Two-sided bounds on the four lowest ³D levels of the two-electron ion with Z = 1.25

Two electrons move in continuous space around a fixed nucleus of charge 1.25. In atomic units,
H = p₁²/2 + p₂²/2 − 1.25/r₁ − 1.25/r₂ + 1/r₁₂.
The ³D sector has L = 2, even parity and antisymmetry in the positions of 1 and 2. Its continuum starts at E∞ = −0.78125, the 1s energy of the one-electron ion. Enclose its lowest levels E₁ ≤ E₂ ≤ E₃ ≤ E₄, relative to the binding energies Bₖ = E∞ − Eₖ.

Bounds and the final ranges are rounded outwards (lower ends down, upper ends up). Gaps, shortfalls and percentages in the text come from the printed numbers, unless stated otherwise.

Dropping the repulsion. Removing the positive term 1/r₁₂ lowers every level and leaves the hydrogenic energies −0.78125/n₁² − 0.78125/n₂², of which those with both particles above 1s lie in the continuum. So E₁ ≥ −0.86805556 (1s3d), E₂ ≥ −0.83007813 (1s4d), E₃ ≥ −0.81250000 (1s5d), E₄ ≥ −0.80295139 (1s6d) and E₅ ≥ −0.79719388 (1s7d). These products are antisymmetrized. The radial functions begin 1s ∝ exp(−1.25r), 3d ∝ r² exp(−(5/12)r), 4d ∝ r²(1 − (5/48)r) exp(−0.3125r), 5d ∝ r²(1 − (1/6)r + 0.00595r²) exp(−0.25r) and 6d ∝ r²(1 − (5/24)r + 0.0124r² − 2.15e-4r³) exp(−(5/24)r).

Bazley's projection. Part of the repulsion can be put back: summed over the lowest j of these states, Cauchy–Schwarz gives 1/r₁₂ ≥ Σ |m⟩(D⁻¹)ₘₙ⟨n| with Dₘₙ = ⟨m|r₁₂|n⟩. For 1s3d, 1s4d, 1s5d and 1s6d,
D ≈ [8.49, −2.68, −1.05, −0.614; −2.68, 16.9, −4.92, −1.93; −1.05, −4.92, 27.6, −7.60; −0.614, −1.93, −7.60, 40.8],
D⁻¹ ≈ [0.127, 0.0237, 0.0104, 0.00498; 0.0237, 0.0680, 0.0148, 0.00632; 0.0104, 0.0148, 0.0416, 0.00861; 0.00498, 0.00632, 0.00861, 0.0265],
whose diagonal keeps 92%, 87%, 83% and 77% of their mean repulsions 0.138, 0.0779, 0.0499 and 0.0346. Adding such a matrix, unrounded, to the j energies and diagonalizing gives the bounds below, for some of the j tried. States left out keep their energies, and are named in brackets where they set a bound.
j | up to | E₁ ≥ | E₂ ≥ | E₃ ≥ | E₄ ≥ | E₅ ≥
1 | 1s3d | −0.83007813 (1s4d) | −0.81250000 (1s5d) | −0.80295139 (1s6d) | −0.79719388 (1s7d) | −0.79345704 (1s8d)
2 | 1s4d | −0.81250000 (1s5d) | −0.80295139 (1s6d) | −0.79719388 (1s7d) | −0.79345704 (1s8d) | −0.79089507 (1s9d)
4 | 1s6d | −0.79719388 (1s7d) | −0.79345704 (1s8d) | −0.79089507 (1s9d) | −0.78906250 (1s10d) | −0.78770662 (1s11d)
5 | 1s7d | −0.79345704 (1s8d) | −0.79089507 (1s9d) | −0.78906250 (1s10d) | −0.78770662 (1s11d) | −0.78667535 (1s12d)
6 | 1s8d | −0.79089507 (1s9d) | −0.78906250 (1s10d) | −0.78770662 (1s11d) | −0.78667535 (1s12d) | −0.78587279 (1s13d)
12 | 1s14d | −0.78474740 | −0.78472223 (1s15d) | −0.78430176 (1s16d) | −0.78395329 (1s17d) | −0.78366127 (1s18d)
27 | 1s29d | −0.78474740 | −0.78321374 | −0.78250544 | −0.78212120 | −0.78211806 (1s30d)
28 | 1s30d | −0.78474740 | −0.78321374 | −0.78250544 | −0.78212120 | −0.78206296 (1s31d)
30 | 1s32d | −0.78474740 | −0.78321374 | −0.78250544 | −0.78212120 | −0.78196741 (1s33d)
31 | 1s33d | −0.78474740 | −0.78321374 | −0.78250544 | −0.78212120 | −0.78192583 (1s34d)
32 | 1s34d | −0.78474740 | −0.78321374 | −0.78250544 | −0.78212120 | −0.78188974
40 | 1s42d | −0.78474740 | −0.78321374 | −0.78250544 | −0.78212120 | −0.78188974

Temple and Lehmann. Take the bound on E₅, rounded down, as ρ = −0.78189. No level lies between E₄ and ρ, so (H − E₄)(H + 0.78189) ≥ 0. Any ψ with ⟨H⟩ < −0.78189 and variance σ² then gives E₄ ≥ ⟨H⟩ − σ²/(−0.78189 − ⟨H⟩). Temple's bound uses the fourth Rayleigh–Ritz function, and Lehmann's the function that maximizes the right-hand side, among
ψ = [w₂²P(Ω) + w₁w₂P(Ω − 2) + w₁²P(Ω − 4)] exp(−1.25r₁ − 0.028r₂) + [w₂²P(Ω − 2) + w₁w₂P(Ω − 3)] exp(−0.96r₁ − 0.96r₂) − (1 ↔ 2),
where wⱼ = xⱼ + iyⱼ, and each P(n) is any polynomial of degree n in r₁, r₂, r₁₂ (absent for n < 0). For φ = w₂² exp(−1.25r₁ − 0.028r₂), with θᵢ the angle at particle i,
Hφ/φ ≈ −0.781642 − 1.166/r₂ + 1/r₁₂,
[H, r₁₂]φ/φ ≈ −4/r₁₂ + 1.25 cos θ₁ + 0.028 cos θ₂ + 2w₁/(w₂r₁₂),
so a factor 1 + 0.5r₁₂ cancels φ's pole at r₁₂ = 0. In ψ the exchange term adds a node there, which changes that factor to 1 + 0.25r₁₂. The table gives the Ritz upper bound, that function's variance, the two lower bounds, and the gap from Lehmann to Ritz.
Ω | terms | Ritz | σ² | Temple | Lehmann | gap/B₄ | seconds
1 | 4 | 0.25850 | 2.17 | – | – | – | 0.03
2 | 12 | −0.38439 | 0.188 | – | – | – | 0.07
3 | 28 | −0.781954 | 4.42e-8 | −0.78265 | −0.78215 | 0.23 | 0.2
4 | 57 | −0.782034 | 6.74e-8 | −0.78251 | −0.78215 | 0.13 | 0.4
5 | 103 | −0.782082 | 9.74e-8 | −0.78259 | −0.782130 | 0.055 | 0.9
6 | 171 | −0.782106 | 1.13e-7 | −0.78263 | −0.782124 | 0.021 | 2
7 | 265 | −0.7821153 | 8.98e-8 | −0.78252 | −0.7821231 | 0.0090 | 5
Up to Ω = 2 the Ritz value exceeds −0.78189, so no lower bound is given. Interval arithmetic certifies −0.7821231 ≤ E₄ ≤ −0.7821153, and the upper bound gives the scale B₄ ≈ 0.0008653.

A certificate of 11 terms:
ψ = (1 − 0.0383r₂ − 0.0000501r₁₂ + 0.000416r₂² + 0.000000822r₂r₁₂ − 0.00000131r₂³ − 0.00000000297r₂²r₁₂) w₂² exp(−1.25r₁ − 0.028r₂) + (−0.00111 + 0.0000103r₁₂) w₁w₂ exp(−1.25r₁ − 0.028r₂) + (−0.846r₂ + 0.836r₁₂) w₂² exp(−0.96r₁ − 0.96r₂) − (1 ↔ 2)
has ⟨H⟩ ≈ −0.7819929 and σ² ≈ 1.59e-8. Subtracting 1.59e-8/0.0001029 gives E₄ ≥ −0.782148, which is 0.038 B₄ short of the upper bound. Refitting without each term in turn, with unrounded coefficients, multiplies the shortfall by 2.8, 3.6, 1.0, 4.6, 1.0, 6.1, 1.0, 1.0, 1.0, 1.0, 1.0. With so few terms the bound is still weaker than Bazley's −0.78212120.

What mattered for E₄. With the space at Ω = 5 restricted in one way at a time, the unrounded bounds lie this far from the unrounded Ritz value at Ω = 7, in units of B₄:
restriction | terms | Ritz above | Lehmann below
full space | 103 | 0.038 | 0.016
without exp(−0.96r₁ − 0.96r₂) | 80 | 0.038 | 0.016
no r₁₂ in P | 46 | 0.038 | 0.017
even powers of r₁₂ in P | 65 | 0.038 | 0.016
P linear in r₁₂ | 75 | 0.038 | 0.016
P quadratic in r₁₂ | 91 | 0.038 | 0.016
only the factor w₂² | 76 | 0.038 | 0.016
exact cusps for each factor and exponential | 80 | 0.21 | 0.053

Level 3. The lower bound on E₄, rounded down, now serves as ρ = −0.782124, with
ψ = [w₂²P(Ω) + w₁w₂P(Ω − 2) + w₁²P(Ω − 4)] exp(−1.25r₁ − 0.044r₂) + [w₂²P(Ω − 2) + w₁w₂P(Ω − 3)] exp(−0.96r₁ − 0.96r₂) − (1 ↔ 2). Its first term has Hφ/φ ≈ −0.782218 − 1.118/r₂ + 1/r₁₂.
Ω | terms | Ritz | σ² | Temple | Lehmann | gap/B₃ | seconds
1 | 4 | −0.0023 | 0.204 | – | – | – | 0.02
2 | 12 | −0.782463 | 1.546e-7 | −0.78292 | −0.78271 | 0.20 | 0.05
3 | 28 | −0.782497 | 2.41e-7 | −0.78315 | −0.782558 | 0.049 | 0.2
4 | 57 | −0.7825001 | 2.04e-7 | −0.78305 | −0.7825095 | 0.0075 | 0.4
5 | 103 | −0.7825003 | 1.30e-7 | −0.78285 | −0.7825094 | 0.0073 | 0.8
6 | 171 | −0.7825004 | 6.94e-8 | −0.78269 | −0.7825091 | 0.0070 | 2
7 | 265 | −0.7825004 | 3.25e-8 | −0.782587 | −0.7825085 | 0.0065 | 5
Up to Ω = 1 the Ritz value exceeds −0.782124, so no lower bound is given. So −0.7825085 ≤ E₃ ≤ −0.7825004, and the upper bound gives the scale B₃ ≈ 0.001250.

A certificate of 10 terms:
ψ = (1 − 0.236r₂ − 0.00238r₁₂ + 0.0061r₂² + 0.0000606r₂r₁₂ − 0.0000369r₂³ − 0.000000342r₂²r₁₂) w₂² exp(−1.25r₁ − 0.044r₂) + (0.00819 + 0.00167r₁ − 0.00014r₁₂) w₁w₂ exp(−1.25r₁ − 0.044r₂) − (1 ↔ 2)
has ⟨H⟩ ≈ −0.7823652 and σ² ≈ 4.64e-8. Subtracting 4.64e-8/0.0002412 gives E₃ ≥ −0.782558, which is 0.046 B₃ short of the upper bound. Refitted without each term in turn, the shortfall grows by factors of 1.0, 1.2, 1.1, 1.9, 1.1, 3.4, 1.1, 1.0, 1.0, 1.0. With so few terms the bound is still weaker than Bazley's −0.78250544.

Uncertified moments of three trial functions for E₃, where a cusp is the mean logarithmic slope of ψ at contact:
function | Ritz, Ω = 2 | Lehmann, Ω = 2 | Ritz, Ω = 7
⟨r₁⟩ = ⟨r₂⟩ | 81.67 | 82.41 | 69.57
⟨r₁₂⟩ | 162.1 | 163.6 | 138.0
⟨1/r₁₂⟩ | 0.007722 | 0.006775 | 0.01001
cusp in r₁ (Kato's value: −1.25) | −1.250 | −1.250 | −1.250

Level 2. The lower bound on E₃, rounded down, now serves as ρ = −0.782509, with
ψ = [w₂²P(Ω) + w₁w₂P(Ω − 2) + w₁²P(Ω − 4)] exp(−1.25r₁ − 0.055r₂) + [w₂²P(Ω − 2) + w₁w₂P(Ω − 3)] exp(−0.96r₁ − 0.96r₂) − (1 ↔ 2). Its first term has Hφ/φ ≈ −0.78276 − 1.085/r₂ + 1/r₁₂.
Ω | terms | Ritz | σ² | Temple | Lehmann | gap/B₂ | seconds
1 | 4 | −0.78315 | 3.51e-7 | −0.78370 | −0.78357 | 0.21 | 0.03
2 | 12 | −0.78320 | 5.10e-7 | −0.78394 | −0.78332 | 0.061 | 0.05
3 | 28 | −0.783203 | 4.07e-7 | −0.78379 | −0.783221 | 0.0092 | 0.1
4 | 57 | −0.783203 | 2.48e-7 | −0.78357 | −0.783218 | 0.0077 | 0.3
5 | 103 | −0.783203 | 1.28e-7 | −0.78339 | −0.783218 | 0.0077 | 0.8
6 | 171 | −0.783204 | 5.53e-8 | −0.783284 | −0.783216 | 0.0061 | 2
7 | 265 | −0.7832040 | 2.08e-8 | −0.783234 | −0.7832128 | 0.0045 | 5
At Ω = 2, by the unrounded values, Lehmann gives up about 2.2e-4 in ⟨H⟩ to cut σ² from 5.10e-7 to 1.60e-7. So −0.7832128 ≤ E₂ ≤ −0.7832040, and the upper bound gives the scale B₂ ≈ 0.001954.

A certificate of 9 terms:
ψ = (r₂ − 0.14r₁₂ − 0.25r₂² + 0.088r₁r₂ − 0.088r₁r₁₂ + 0.0011r₁₂² + 0.0037r₂³ − 0.0014r₁r₂² + 0.0014r₁r₂r₁₂) w₂² exp(−1.25r₁ − 0.055r₂) − (1 ↔ 2)
has ⟨H⟩ ≈ −0.7827944 and σ² ≈ 1.225e-7. Subtracting 1.225e-7/0.0002854 gives E₂ ≥ −0.783224, which is 0.010 B₂ short of the upper bound. Refitted without each term in turn, the shortfall grows by factors of 1.0, 1.2, 2.1, 1.2, 1.2, 1.2, 6.2, 1.2, 1.2. With so few terms the bound is still weaker than Bazley's −0.78321374.

Where the slack in E₂ is. By quadrature, each range of the larger distance holds these shares of the Ritz function's probability and variance:
max(r₁, r₂) | probability at Ω = 5 | σ² at Ω = 2 | σ² at Ω = 5
below 0.4 | < 0.1% | < 0.1% | < 0.1%
0.4 to 6 | < 0.1% | 10.9% | 22.3%
6 to 80 | 39.8% | 81.2% | 61.2%
80 to 200 | 60.2% | 7.8% | 10.1%
above 200 | < 0.1% | 0.1% | 6.4%

Level 1. The lower bound on E₂, rounded down, now serves as ρ = −0.78322, with
ψ = [w₂²P(Ω) + w₁w₂P(Ω − 2) + w₁²P(Ω − 4)] exp(−1.25r₁ − 0.16r₂) + [w₂²P(Ω − 2) + w₁w₂P(Ω − 3)] exp(−0.96r₁ − 0.96r₂) − (1 ↔ 2). Its first term has Hφ/φ ≈ −0.79405 − 0.77/r₂ + 1/r₁₂.
Ω | terms | Ritz | σ² | Temple | Lehmann | gap/B₁ | seconds
0 | 1 | −0.7817 | 4.89e-5 | – | – | – | 0.02
1 | 4 | −0.78403 | 8.61e-6 | −0.795 | −0.7913 | 2.1 | 0.02
2 | 12 | −0.78453 | 4.58e-6 | −0.7881 | −0.78529 | 0.22 | 0.06
3 | 28 | −0.78467 | 2.42e-6 | −0.7864 | −0.78482 | 0.043 | 0.1
4 | 57 | −0.784713 | 9.56e-7 | −0.78536 | −0.784737 | 0.0069 | 0.4
5 | 103 | −0.7847222 | 2.53e-7 | −0.78490 | −0.7847259 | 0.0011 | 1
6 | 171 | −0.78472385 | 5.50e-8 | −0.784761 | −0.78472441 | 1.6e-4 | 2
7 | 265 | −0.784724124 | 9.87e-9 | −0.7847307 | −0.784724210 | 2.5e-5 | 5
Up to Ω = 0 the Ritz value exceeds −0.78322, so no lower bound is given. At Ω = 2, by the unrounded values, Lehmann gives up about 8.0e-5 in ⟨H⟩ to cut σ² from 4.58e-6 to 1.02e-6. So −0.784724210 ≤ E₁ ≤ −0.784724124, and the upper bound gives the scale B₁ ≈ 0.003474.

A certificate of 8 terms:
ψ = (1 + 0.1r₂ + 0.036r₁₂ − 0.0062r₁r₂ + 0.0062r₁r₁₂ − 0.001r₁₂² + 0.00026r₂³ + 0.000011r₁₂³) w₂² exp(−1.25r₁ − 0.16r₂) − (1 ↔ 2)
has ⟨H⟩ ≈ −0.784613 and σ² ≈ 3.76e-7. Subtracting 3.76e-7/0.001393 gives E₁ ≥ −0.78489, which is 0.048 B₁ short of the upper bound. Refitted without each term in turn, the shortfall grows by factors of 3.0, 2.7, 1.9, 2.8, 2.8, 1.4, 34, 1.3. With so few terms the bound is still weaker than Bazley's −0.78474740.

Lehmann's bound on E₁ at Ω = 5, with other proved values of ρ, each rounded down, and its shortfall from the upper bound −0.784724124:
level that ρ bounds, and how | ρ | E₁ ≥ | shortfall/B₁
E₂, Bazley, j = 12 | −0.78472223 | −47 | 13000
E₂, as above | −0.78322 | −0.7847259 | 5.1e-4

Bazley's slack. At j = 40, with an eigenvector of about 0.650 1s5d − 0.540 1s6d − 0.435 1s4d + 0.27 1s7d + …, the bound E₁ ≥ −0.78474740 falls short of the best upper bound by 0.0067 B₁. By the unrounded bounds, adding the single state 2s3d recovers 0.20% of the shortfall, 2p3p 9.3% and 3s3d 0.010%. These gains needn't add, and these states together recover 9.4%.

What follows. Far out, the outer electron feels −0.25/r, so B = 0.03125/ν² defines an effective quantum number ν. For E₃ and E₄ Lehmann's bound is not the best one, and the better one is used for Bₖ. One unit of energy is about 27.211 eV, and the approximate values come from the lower ends. The last 3 columns show how far each lower bound falls short of the best upper one, divided by that level's scale.
k | Bₖ | ≈ Bₖ in eV | ν | no repulsion | Bazley | Lehmann
1 | 0.003474124 to 0.003474210 | 0.0945 | 2.99914 to 2.99918 | 24 | 0.0067 | 2.5e-5
2 | 0.0019540 to 0.0019628 | 0.0532 | 3.990 to 4.000 | 24 | 0.0050 | 0.0045
3 | 0.00125040 to 0.00125544 | 0.0340 | 4.98 to 5.00 | 24 | 0.0040 | 0.0065
4 | 0.00086530 to 0.00087120 | 0.0235 | 5.98 to 6.01 | 24 | 0.0068 | 0.0090